Relaxation rate of a birth–death process with self-repressed production

A count n = 0, 1, 2, … rises by one at rate b(n) = n + 20/(n + 4) (division + self-repressed production) and falls by one at rate d(n) = 3n (decay). Bound the generator's gap Δ, with no cut-off on n.

Bounds are rounded outwards (lower ones down, upper ones up), and the constant B in Hardy's inequality is rounded up. Percentages come from the printed bounds.

For any observable f, the differences f(n+1) − f(n) decay under a tridiagonal matrix whose row n is −d(n), a(n) = b(n) + d(n+1), −b(n+1). Constants drop out, so its lowest level is Δ. A positive trial vector with successive ratios v(n) gives Chen's Barta-type bound Δ ≥ inf κ(n), κ = a(n) − d(n)/v(n−1) − b(n+1)v(n).
With v = 1, κ = (2n² + 18n + 60)/[(n + 4)(n + 5)], and runs 3, 8/3, 52/21, 33/14, 41/18, 20/9, …. Its infimum is the limit n → ∞, so Δ ≥ 2.
With v = 21/20, κ = (13n³ + 390n² + 2577n + 7700)/[140(n + 4)(n + 5)], and runs 2.75, 89/35, 2.47, 689/280, 209/84, 799/315, …. Its least value is at n = 3, so Δ ≥ 689/280.

From π(n+1)/π(n) = b(n)/d(n+1), the equilibrium π runs 0.180, 0.299, 0.250, 0.148, 0.072, 0.031, 0.013, 0.0048, …, with median 2. Hardy's inequality gives Δ ≥ 1/(4B), where B is the largest product of a tail's probability and the resistance Σ1/(πb) between it and the median. From the unrounded π, the largest on each side are 0.47910 × 0.66792 for n ≤ 1 and 0.12350 × 1.9060 for n ≥ 4. So Δ ≥ 1/(4 × 0.321) ≥ 0.778.

To force κ ≥ x, take p(n) = b(n+1)v(n) from the pivots p(n) = a(n) − x − b(n)d(n)/p(n−1):
n | b | d | a | p at x = 2.53, rounded down | at 2.54, up
0 | 5 | 0 | 8 | 5.47 | 5.46
1 | 5 | 3 | 11 | 5.727 | 5.713
2 | 16/3 | 6 | 43/3 | 6.215 | 6.193
3 | 41/7 | 9 | 125/7 | 6.845 | 6.806
4 | 6.5 | 12 | 21.5 | 7.574 | 7.5
5 | 65/9 | 15 | 227/9 | 8.388 | 8.238
6 | 8 | 18 | 29 | 9.302 | 8.981
7 | 97/11 | 21 | 361/11 | 10.38 | 9.659
8 | 29/3 | 24 | 110/3 | 11.78 | 10.11
9 | 137/13 | 27 | 527/13 | 13.85 | 9.855
10 | 80/7 | 30 | 311/7 | – | 7.099
11 | 37/3 | 33 | 145/3 | – | −11.53
As p(9) ≥ (6/5)b(10), continue with v = 6/5. Then κ(10 + j) − 2.53 ≥ (30j³ + 1097j² + 12483j + 44070)/[100(j + 14)(j + 15)] ≥ 0, so Δ ≥ 2.53. The pivot −11.53 shows that a finite block has a level at or below 2.54, so Δ ≤ 2.54.

The same two tests, with x optimized:
pivots kept | tail v | Δ ≥ | Δ ≤ | width over the best upper bound | seconds
3 | 21/20 | 2.460 | 4.07 | 63% | 0.07
5 | 21/20 | 2.5294 | 3.00 | 19% | 0.07
8 | 21/20 | 2.5335 | 2.598 | 2.5% | 0.06
10 | 21/20 | 2.53537 | 2.550 | 0.58% | 0.06
13 | 21/20 | 2.53594 | 2.5371 | 0.046% | 0.07
15 | 51/50 | 2.53600 | 2.53618 | 0.0071% | 0.07
18 | 51/50 | 2.53600 | 2.53602 | <0.001% | 0.07

So 2.53600 ≤ Δ ≤ 2.53602, a width of under 0.001% of the upper bound. Hardy reaches 31% of that bound, and v = 21/20 reaches 97%. The test function n has ⟨b⟩/Var n ≈ 5.458/2.143, about 1.00 times that bound (uncertified).